Anticommutation bounds for the Ising–Dzyaloshinskii–Moriya model on an 11-site fragment of the honeycomb lattice

With Pauli matrices X, Y, Z on 11 sites, H is the sum of
−3ZᵢZⱼ + XᵢYⱼ − YᵢXⱼ on i–j = 1–2, 1–5, 2–6, 3–4, 3–7, 5–8, 6–7, 6–9, 7–10, 8–9, 10–11
Bound its lowest eigenvalue E₀.

Bounds, including those on the stars' eigenvalues, are rounded outwards (lower ones down, upper ones up). Percentages come from the printed bounds.

The 33 terms alone give E₀ ≥ −11×3 − 22×1 = −55. If strings P anticommute in pairs, (Σ cP)² = Σ c². Split H into such groups, and add up their minima:
  −3Z₁Z₂ − Y₁X₅ ≥ −√10
  X₁Y₂ − 3Z₁Z₅ ≥ −√10
  −Y₁X₂ + X₁Y₅ ≥ −√2
  −3Z₂Z₆ + X₆Y₇ − Y₆X₉ ≥ −√11
  X₂Y₆ − 3Z₆Z₇ + X₆Y₉ ≥ −√11
  −Y₂X₆ − Y₆X₇ − 3Z₆Z₉ ≥ −√11
  −3Z₃Z₄ − Y₃X₇ ≥ −√10
  X₃Y₄ − 3Z₃Z₇ ≥ −√10
  −Y₃X₄ + X₃Y₇ ≥ −√2
  −3Z₅Z₈ + X₈Y₉ ≥ −√10
  X₅Y₈ − 3Z₈Z₉ ≥ −√10
  −Y₅X₈ − Y₈X₉ ≥ −√2
  −3Z₇Z₁₀ − Y₁₀X₁₁ ≥ −√10
  X₇Y₁₀ + X₁₀Y₁₁ ≥ −√2
  −Y₇X₁₀ − 3Z₁₀Z₁₁ ≥ −√10
So E₀ ≥ −8×√10 − 4×√2 − 3×√11 ≥ −40.905.

Halving some terms between two groups does better:
  −1.5Z₁Z₂ + X₁Y₅ ≥ −√3.25
  −1.5Z₁Z₂ − Y₁X₅ ≥ −√3.25
  X₁Y₂ − 1.5Z₁Z₅ ≥ −√3.25
  −Y₁X₂ − 1.5Z₁Z₅ ≥ −√3.25
  −3Z₂Z₆ + X₆Y₇ − Y₆X₉ ≥ −√11
  X₂Y₆ − 1.5Z₆Z₇ + X₆Y₉ ≥ −√4.25
  −Y₂X₆ − Y₆X₇ − 3Z₆Z₉ ≥ −√11
  −3Z₃Z₄ + X₃Y₇ ≥ −√10
  X₃Y₄ − 1.5Z₃Z₇ ≥ −√3.25
  −Y₃X₄ − 1.5Z₃Z₇ ≥ −√3.25
  −Y₃X₇ − 1.5Z₆Z₇ − Y₇X₁₀ ≥ −√4.25
  −1.5Z₅Z₈ + X₈Y₉ ≥ −√3.25
  −1.5Z₅Z₈ − Y₈X₉ ≥ −√3.25
  X₅Y₈ − 1.5Z₈Z₉ ≥ −√3.25
  −Y₅X₈ − 1.5Z₈Z₉ ≥ −√3.25
  −1.5Z₇Z₁₀ + X₁₀Y₁₁ ≥ −√3.25
  −1.5Z₇Z₁₀ − Y₁₀X₁₁ ≥ −√3.25
  X₇Y₁₀ − 3Z₁₀Z₁₁ ≥ −√10
So E₀ ≥ −12×√3.25 − 2×√11 − 2×√4.25 − 2×√10 ≥ −38.715.

Or split H into stars, each with half of each of one site's bonds. Their lowest eigenvalues are at least −3.001 for {1,2,3,5,8,9,10}, −1.501 for {4,11} and −4.501 for {6,7}, so E₀ ≥ −33.011.

From above, take a stabilizer state with Z₁Z₂ = Z₁Z₅ = Z₂Z₆ = Z₃Z₄ = Z₃Z₇ = Z₅Z₈ = Z₆Z₇ = Z₆Z₉ = Z₇Z₁₀ = Z₁₀Z₁₁ = +1. Then Z₈Z₉ = Z₁Z₂·Z₁Z₅·Z₂Z₆·Z₅Z₈·Z₆Z₉ = +1. The other 22 terms average 0, as each anticommutes with one of these (X₁Y₂ with Z₁Z₅, Y₁X₂ with Z₁Z₅, X₁Y₅ with Z₁Z₂, Y₁X₅ with Z₁Z₂, X₂Y₆ with Z₁Z₂, Y₂X₆ with Z₁Z₂, X₃Y₄ with Z₃Z₇, Y₃X₄ with Z₃Z₇, …). So E₀ ≤ −11×3 = −33.

A Lanczos vector on 2048 states certifies E₀ ≤ −32.99999. Relative to that upper bound, the groups are 17% off, the stars 0.033% and the stabilizer state <0.001%. A moment bound minimizes ⟨H⟩ requiring only ⟨O†O⟩ ≥ 0, for O in the span of 1 and:
  the 33 single Paulis (165 moments after symmetry): no gain over −55
  the 33 terms, knowing only which anticommute (Lovász): E₀ ≥ −38.560, 17% off
  the terms, with their true products (450 moments): E₀ ≥ −33.0001, <0.001% off
  + all strings on a site or bond (1047 moments, 0.4 s): E₀ ≥ −33.0001, <0.001% off
  + products of touching terms (3681 moments, 11 s): E₀ ≥ −33.0001, <0.001% off

Uncertified means of each type of term:
term | Lovász | last relaxation | a ground state
ZZ | 0.857 | 1.000 | 1.000
XY | −0.468 | 0.000 | 0.000
YX | 0.468 | 0.000 | 0.000